Random springs in a harmonic ideal hexagonal close-packed lattice: the zero-point energy

Atoms of mass 1 on an infinite ideal hexagonal close-packed lattice move in three dimensions. A spring along the unit vector d costs ½K(d·(x_i − x_j))², with K = 1 to first neighbours (6 springs per atom). Independently, with probability 2/3, each spring has its stiffness multiplied by 1/4.
Bound the quantum ground-state energy per atom, e, with ħ = 1.

Bounds and ranges, including those in percent, are rounded outwards (lower ends down, upper ends up). Gaps and other percentages come from the printed bounds.

Let ξ = 1 or 1/4 be the factor on a spring's stiffness, so that ξ_k = ⟨ξᵏ⟩ = 1/2, 3/8, 11/32, 43/128. With D the force-constant matrix in mass-weighted coordinates, e = ½ tr √D per atom. This is 2.8924 to 2.8930 if every ξ = 1, and 1.4462 to 1.4465 if every ξ = 1/4. It is jointly concave in the ξ's and, as a trace norm, jointly convex in their square roots. By Jensen's inequality, the uniform crystal with ξ = 1/2 gives e ≤ 2.046, and that with ξ = 4/9 = ⟨√ξ⟩² gives e ≥ 1.928. The latter is also the energy of two pure domains, up to rounding.

At most μ₀ = 3 modes per atom can have ω > 0. The moments μ_k = tr Dᵏ per atom are sums over closed walks on the springs. Staying on one has the weight K(1/m_i + 1/m_j), and stepping to another at the same atom ±K/m times the cosine of their angle. Using one spring j times brings a factor ξ_j:
μ₁ = 12ξ₁ = 6
μ₂ = 24ξ₂ + 36ξ₁² = 18
μ₃ = 48ξ₃ + 216ξ₁ξ₂ + 78ξ₁³ = 267/4
μ₄ = 96ξ₄ + 576ξ₁ξ₃ + (2746/9)ξ₂² + (9196/9)ξ₁²ξ₂ + (1967/18)ξ₁⁴ = 2491/9

Now 2e sums ω over the modes, and μ_k sums ω²ᵏ. By Hölder's inequality, e ≤ ½√(μ₀μ₁) ≤ 2.1214 and e ≥ ½√(μ₁³/μ₂) ≥ 1.7320. Polynomials that are nonnegative for ω ≥ 0 and have no odd power beyond ω, summed over the modes, do better:
(ω − 1)²(ω − 2)²(ω² + 6ω + 11) = ω⁶ − 12ω⁴ + 75ω² − 108ω + 44 ≥ 0, so 216e ≤ 44μ₀ + 75μ₁ − 12μ₂ + μ₃, or e ≤ 2.0035.
ω(ω − 1.5)²(ω − 2)²(244ω³ + 1708ω² + 4309ω + 4116) = 244ω⁸ − 3194ω⁶ + 16155.25ω⁴ − 47655ω² + 37044ω ≥ 0, so 74088e ≥ 47655μ₁ − 16155.25μ₂ + 3194μ₃ − 244μ₄, or e ≥ 1.9004.

Such polynomials with n double roots need the moments up to μ_2n, and the best roots are Gauss nodes. The moments are exact, from an expansion in the fluctuations of ξ with the listed number of terms.
n | μ_2n/μ_(2n−1) | terms | e ≥ | e ≤ | gap/upper bound | seconds from n − 1 to n
2 | 4.15 | 7812 | 1.9181 | 2.0034 | 4.3% | 0.03
3 | 4.63 | 170252 | 1.9624 | 1.9902 | 1.4% | 0.5
4 | 4.90 | 3540532 | 1.9752 | 1.9870 | 0.59% | 21
In all, 1.9752 ≤ e ≤ 1.9870.

The random mixture lies 2.4% to 3.1% above two pure domains. At other probabilities, with n = 3:
probability | μ₁ | μ₂ | e ≥ | e ≤ | excess over domains
0.1 | 11.1 | 52.5525 | 2.7570 | 2.7738 | 0.3% to 1.0%
0.25 | 9.75 | 42.140625 | 2.5615 | 2.5819 | 1.1% to 2.1%
0.5 | 7.5 | 26.8125 | 2.2115 | 2.2378 | 1.9% to 3.2%
0.75 | 5.25 | 14.015625 | 1.8335 | 1.8608 | 1.4% to 3.0%
0.9 | 3.9 | 7.5525 | 1.5946 | 1.6183 | 0.2% to 1.8%